Consistent marginals for the spin-1 XX chain with single-ion anisotropy

Each site n ∈ ℤ has a spin Sₙ of length 1 (ħ = 1), and

H = Σₙ [SˣₙSˣₙ₊₁ + SʸₙSʸₙ₊₁ − 0.5 (Sᶻₙ)²].

Bound the ground-state energy per site, e, by requiring a cluster's density matrix to look translation invariant.

Gaps and percentages come from the printed, rounded numbers, unless stated otherwise.

On S₁…S₄, sharing each term equally among its copies gives

K = (1/3) (Sˣ₁Sˣ₂ + Sʸ₁Sʸ₂ + Sˣ₂Sˣ₃ + Sʸ₂Sʸ₃ + Sˣ₃Sˣ₄ + Sʸ₃Sʸ₄) − (1/8) [(Sᶻ₁)² + (Sᶻ₂)² + (Sᶻ₃)² + (Sᶻ₄)²],

whose translates add up to H. The lowest sectors of K begin at −1.4478 for total Sᶻ = 0 (19 states), −1.387 for ±1 (16) and −1.220 for ±2 (10). So e ≥ −1.4478 (bounds are verified and rounded outwards). Averaged over translations, the true state has the same reduced density matrix (marginal) on S₁S₂S₃ and S₂S₃S₄, and minimizing ⟨K⟩ under that condition raises the bound to −1.4284. To see what matters, each row below requires one more operator to have the same mean on all its copies in the cluster. Each was picked for its gain and simplicity, from up to 13 tried at that step.

operator | copies' means in the previous optimal density matrix | e ≥ | part of the full gain so far
SˣₙSˣₙ₊₁ + SʸₙSʸₙ₊₁ | −1.25, −1.01, −1.25 | −1.4292 | 96%
(Sᶻₙ)² | 0.572, 0.541, 0.541, 0.572 | −1.4284 | 100%

The multipliers of these conditions add terms that cancel between translates. Rounded, they give the certificate

K′ = 0.25 (Sˣ₁Sˣ₂ + Sʸ₁Sʸ₂) + 0.5 (Sˣ₂Sˣ₃ + Sʸ₂Sʸ₃) + 0.25 (Sˣ₃Sˣ₄ + Sʸ₃Sʸ₄) − 0.1 (Sᶻ₁)² − 0.15 (Sᶻ₂)² − 0.15 (Sᶻ₃)² − 0.1 (Sᶻ₄)².

The lowest sectors of K′ begin at −1.42834 for total Sᶻ = 0, −1.392 for ±1 and −1.280 for ±2. So e ≥ −1.4284.

On S₁…S₅, equal shares give −1.4233, and equal marginals on S₁…S₄ and S₂…S₅ give −1.4060.

operator | copies' means in the previous optimal density matrix | e ≥ | part of the full gain so far | lost if only this row is dropped (from unrounded values)
SˣₙSˣₙ₊₁ + SʸₙSʸₙ₊₁ | −1.23, −1.08, −1.08, −1.23 | −1.4083 | 87% | 23%
(Sᶻₙ)² | 0.583, 0.537, 0.525, 0.537, 0.583 | −1.4064 | 98% | 11%
(Sₙ·Sₙ₊₁)² | 2.417, 2.442, 2.442, 2.417 | −1.40611 | 99% | 1%

Rounded, the multipliers of these conditions give

K″ = 0.12 (Sˣ₁Sˣ₂ + Sʸ₁Sʸ₂) + 0.38 (Sˣ₂Sˣ₃ + Sʸ₂Sʸ₃) + 0.38 (Sˣ₃Sˣ₄ + Sʸ₃Sʸ₄) + 0.12 (Sˣ₄Sˣ₅ + Sʸ₄Sʸ₅) − 0.06 (Sᶻ₁)² − 0.1 (Sᶻ₂)² − 0.18 (Sᶻ₃)² − 0.1 (Sᶻ₄)² − 0.06 (Sᶻ₅)².

The multiplier of (Sₙ·Sₙ₊₁)² rounds to zero. The lowest sectors of K″ begin at −1.4073 for total Sᶻ = 0, −1.396 for ±1 and −1.345 for ±2. So e ≥ −1.4073. The last row's −1.40611 uses the multipliers before rounding, and the full −1.4060 uses all the conditions, in separate certificates.

Matrix-product states of bond dimension χ give e ≤ −1.363 (χ = 2), −1.371 (χ = 4) and −1.374 (χ = 8 to 32). The best product state found has −1.266, so the correlation energy is about 0.108. The table's three lower bounds impose no condition, equal means for the terms of H, and equal marginals. The gap from the third to −1.374 is given relative to the correlation energy.

cluster | states | no condition | terms of H | marginals | gap | time
S₁S₂ | 9 | −1.687 | −1.687 | −1.687 | 290% | 0.3 s
S₁S₂S₃ | 27 | −1.462 | −1.458 | −1.458 | 78% | 0.04 s
S₁…S₄ | 81 | −1.4478 | −1.4284 | −1.4284 | 50% | 0.08 s
S₁…S₅ | 243 | −1.4233 | −1.4064 | −1.4060 | 30% | 0.2 s

Hence −1.4060 ≤ e ≤ −1.374. The lower bound comes from the marginals on S₁…S₅, by a separate certificate that is not printed. On S₁…S₅, operators outside H close 1% of the gap left at −1.4064.

uncertified mean | optimum on 4 spins | on 5 | trial state
SˣₙSˣₙ₊₁ + SʸₙSʸₙ₊₁ | −1.155 | −1.136 | −1.100
(Sᶻₙ)² | 0.547 | 0.539 | 0.548

The optimum has entropy under 0.01 bits on S₁…S₄ but 1.54 on S₁S₂S₃, a drop that no translation-invariant state can have. On S₁…S₅ the drop is 1.5 bits.

With coefficient g on O = (Sᶻₙ)², equal marginals within S₁…S₅ and freshly optimized trial states with χ ≤ 16 give:

g | e ≥ | e ≤ | product state | gap | ⟨O⟩ at the optimum | in the trial state
−0.25 | −1.275 | −1.241 | −1.129 | 30% | 0.509 | 0.517
−0.5 | −1.4060 | −1.374 | −1.266 | 30% | 0.539 | 0.548
−0.75 | −1.545 | −1.515 | −1.410 | 29% | 0.568 | 0.581
−1 | −1.690 | −1.664 | −1.563 | 26% | 0.595 | 0.614
−1.5 | −2.015 | −1.989 | −1.891 | 27% | 0.704 | 0.687